A wire network of five cells at flux 1/6 per square

· 1 1 2 · ·
1 1 1 2 2 3
4 1 5 2 2 ·

Equal digits mark the unit squares of one cell, and thin wires follow the cells' outlines. With f = 1/6 flux quanta per square, bound the lowest eigenvalue λ of (−i d/ds − a)², where a is the vector potential along a wire and junctions are Kirchhoff. In a superconductor, λ sets the Little–Parks shift of Tc.

Bounds are rounded outwards (lower ones down, upper ones up). Percentages come from the printed bounds.

From the picture's lower left corner, the junctions are at A(3, 3), B(5, 2), C(0, 1), D(3, 1), E(5, 1), F(1, 0), G(2, 0), H(3, 0). A ring of length P whose flux is δ from an integer costs at least (2πδ/P)². Share out each wire's kinetic energy among rings:

cells enclosed | wires | P | flux | level | share | share×level ≥
2 | AB AD BE DH EH | 10 | 5/6 | π²/900 | 1/2 | 0.0054
3 | BE BE′ | 4 | 1/6 | π²/144 | 1/4 | 0.0171
4 | CF CF′ | 4 | 1/6 | π²/144 | 1/4 | 0.0171
5 | DG DH GH | 4 | 1/6 | π²/144 | 1/4 | 0.0171
1, 4, 5 | AC AD CF′ DH FG GH | 12 | 4/3 | π²/324 | 1/4 | 0.0076
1, 2, 3, 4, 5 | AB AC BE′ CF′ EH FG GH | 18 | 7/3 | π²/729 | 1/2 | 0.0067

No wire's shares may exceed 1 in all, and each wire collects share×level from every ring through it. The phase θ is for later.

wire | cells beside it | ℓ | θ = 2πf∫x dy | share used | cost per probability
AB | 2 | 3 | −4π/3 | 1 | 0.0054 + 0.0067 = 0.0121
AC | 1 | 5 | −π/3 | 3/4 | 0.0076 + 0.0067 = 0.0143
AD | 1, 2 | 2 | −2π | 3/4 | 0.0054 + 0.0076 = 0.0130
BE | 2, 3 | 1 | −5π/3 | 3/4 | 0.0054 + 0.0171 = 0.0225
BE′ | 3 | 3 | −2π | 3/4 | 0.0171 + 0.0067 = 0.0238
CF | 1, 4 | 2 | −π/3 | 1/4 | 0.0171
CF′ | 4 | 2 | 0 | 1 | 0.0171 + 0.0076 + 0.0067 = 0.0314
DG | 1, 5 | 2 | −2π/3 | 1/4 | 0.0171
DH | 2, 5 | 1 | −π | 1 | 0.0054 + 0.0171 + 0.0076 = 0.0301
EH | 2 | 3 | −5π/3 | 1 | 0.0054 + 0.0067 = 0.0121
FG | 1 | 1 | 0 | 3/4 | 0.0076 + 0.0067 = 0.0143
GH | 5 | 1 | 0 | 1 | 0.0171 + 0.0076 + 0.0067 = 0.0314

The cheapest wire bounds the whole, so λ ≥ 0.0121, set by AB and EH. From above, London's trial state has constant modulus. If its phase winds (1, 1, 0, 0, 0) times around the cells, its loop currents 2πj obey Kirchhoff's equations, with lengths as resistances and winding − flux as the source:

12j₁ − 2j₂ − 2j₄ − 2j₅ = 1 − 1
−2j₁ + 10j₂ − j₃ − j₅ = 1 − 5/6
−j₂ + 4j₃ = −1/6
−2j₁ + 4j₄ = −1/6
−2j₁ − j₂ + 4j₅ = −1/6

Thus j ≈ (−0.015493, 0.004695, −0.040493, −0.049413, −0.048239), and Σj×(right side) ≈ 0.023807. Times 4π², over the total length 26, this gives λ ≤ 0.03615. The windings (2, 1, 0, 0, 0) give the next-lowest value, 0.1517.

Solving on each wire gives an exact count. The levels below k² number Σ⌊kℓ/π⌋ plus the negative pivots of the Hermitian matrix with diagonal Σ cot kℓ and off-diagonals −Σexp(iθ)/sin kℓ.

Here every kℓ is below π, so only the pivots count.

k | pivots, A to H | count
0.1852 | 4.94, 7.83, 5.56, 8.69, 2.89, 6.26, 7.24, 0.0042 | 0
0.1853 | 4.93, 7.83, 5.55, 8.69, 2.88, 6.25, 7.23, −0.0017 | 1

The count gives 0.034299 ≤ λ ≤ 0.034337. The rings reach 35% of that upper bound, and London's exceeds it by 5.3%.

The three methods at this and other fields:

flux f | rings' bound, best shares | λ | London's bound | windings
1/20 | 0.0154 | 0.0405 to 0.0406 | 0.0440 | (0, 0, 0, 0, 0)
1/10 | 0.0240 | 0.0539 to 0.0540 | 0.0637 | (1, 0, 0, 0, 0)
1/6 | 0.0124 | 0.034299 to 0.034337 | 0.0362 | (1, 1, 0, 0, 0)
1/5 | 0.0268 | 0.0669 to 0.0670 | 0.0767 | (1, 1, 0, 0, 0)
3/10 | 0.0338 | 0.0940 to 0.0941 | 0.123 | (2, 2, 0, 0, 0)
2/5 | 0.0316 | 0.110 to 0.111 | 0.193 | (3, 2, 0, 0, 0)
1/2 | 0.0562 | 0.125 to 0.126 | 0.296 | (3, 2, 1, 0, 1)